Bounds without integrals for a well between two plateaus

(a) A particle on the line has H = −d²/dx² + V with V = (1/4) tanh³x + 4 tanh²x (ħ²/2m = 1). E₀ is its lowest energy. Enclose E₀ between the extremes of local energies.
(b) As in (a), with V = (1/4) tanh³x + 8 tanh²x.
(c) As in (a), with V = (1/4) tanh³x + 20 tanh²x.

Bounds are rounded outwards (lower ones down, upper ones up). Gaps and percentages come from the rounded numbers as printed.

(a) Put t = tanh x ∈ (−1, 1), so that t′ = 1 − t² and V = t³/4 + 4t², which tends to 15/4 on the left and 17/4 on the right.

The positive function φ = exp(−∫W dx) has the local energy U = Hφ/φ = V + W′ − W². Barta's inequality gives E₀ ≥ inf U. If φ has finite energy, its energy is an average of U, so E₀ ≤ sup U too.

With W = at, U = t³/4 + (−a² − a + 4)t² + a, and inf U is largest near a = 1.50. For W = 3t/2,
  W′ = 3/2 − 3t²/2 and W² = 9t²/4
  U = t³/4 + t²/4 + 3/2
  U − 3/2 = t³/4 + t²/4 = (1/4)t²(t + 1) ≥ 0
so E₀ ≥ 3/2 = 1.5.

The same form can make sup U small instead. For W = 13t/8,
  W′ = 13/8 − 13t²/8 and W² = 169t²/64
  U = t³/4 − 17t²/64 + 13/8
  13/8 − U = 17t²/64 − t³/4 = t²(17/64 − t/4) ≥ 0
so E₀ ≤ 13/8 = 1.625. Here W runs from −13/8 to 13/8, so φ decays at both ends.

So 1.500 ≤ E₀ ≤ 1.625, a gap of 8.0% of the zero-point energy. Numerically (uncertified) E₀ ≈ 1.5595. On the same scale the lower bound misses it by 3.8%, and the upper by 4.2%.

(b) Put t = tanh x ∈ (−1, 1), so that t′ = 1 − t² and V = t³/4 + 8t², which tends to 31/4 on the left and 33/4 on the right.

With W = bt³ + at, U = −b²t⁶ − (2ab + 3b)t⁴ + t³/4 + (−a² − a + 3b + 8)t² + a, and inf U is largest near a = 2.34 and b = −0.0261. For W = 117t/50 − 3t³/125,
  W′ = 9t⁴/125 − 603t²/250 + 117/50 and W² = 9t⁶/15625 − 351t⁴/3125 + 13689t²/2500
  U = −9t⁶/15625 + 576t⁴/3125 + t³/4 + 281t²/2500 + 117/50
  U − 117/50 = t²(t + 2/3)²[(t + 1)(21/15625 − 9t/15625) + 2847/15625] + t²(923t/187500 + 5779/187500) ≥ 0
so E₀ ≥ 117/50 = 2.34.

The same form can make sup U small instead. For W = t³/40 + 12t/5,
  W′ = −3t⁴/40 − 93t²/40 + 12/5 and W² = t⁶/1600 + 3t⁴/25 + 144t²/25
  U = −t⁶/1600 − 39t⁴/200 + t³/4 − 17t²/200 + 12/5
  12/5 − U = t⁶/1600 + 39t⁴/200 − t³/4 + 17t²/200 = (25/136)t²(t − 17/25)² + t⁶/1600 + 19t⁴/1700 ≥ 0
so E₀ ≤ 12/5 = 2.4. Here W runs from −97/40 to 97/40, so φ decays at both ends.

So 2.340 ≤ E₀ ≤ 2.400, a gap of 2.5% of the zero-point energy. Numerically (uncertified) E₀ ≈ 2.3717. On the same scale the lower bound misses it by 1.3%, and the upper by 1.2%.

(c) Put t = tanh x ∈ (−1, 1), so that t′ = 1 − t² and V = t³/4 + 20t², which tends to 79/4 on the left and 81/4 on the right.

With W = kt² + bt + a, U = −k²t⁴ + (−2bk − 2k + 1/4)t³ + (−2ak − b² − b + 20)t² + (2k − 2ab)t + b − a², and inf U is largest near a = 0.00625, b = 4.00 and k = 0.0250. For W = t²/40 + 4t + 1/160,
  W′ = −t³/20 − 4t² + t/20 + 4 and W² = t⁴/1600 + t³/5 + 51201t²/3200 + t/20 + 1/25600
  U = −t⁴/1600 − t²/3200 + 102399/25600
  U − 4095/1024 = −t⁴/1600 − t²/3200 + 3/3200 = (1 − t²)(t²/1600 + 3/3200) ≥ 0
so E₀ ≥ 4095/1024 > 3.99902.

The same form can make sup U small instead. For W = t²/40 + 4t + 1/160,
  W′ = −t³/20 − 4t² + t/20 + 4 and W² = t⁴/1600 + t³/5 + 51201t²/3200 + t/20 + 1/25600
  U = −t⁴/1600 − t²/3200 + 102399/25600
  4 − U = t⁴/1600 + t²/3200 + 1/25600 ≥ 0
so E₀ ≤ 4. Here W runs from −127/32 to 129/32, so φ decays at both ends.

So 3.99902 ≤ E₀ ≤ 4.00000, a gap of 0.025% of the zero-point energy. Numerically (uncertified) E₀ ≈ 3.999907. On the same scale the lower bound misses it by 0.022%, and the upper by 0.0023%.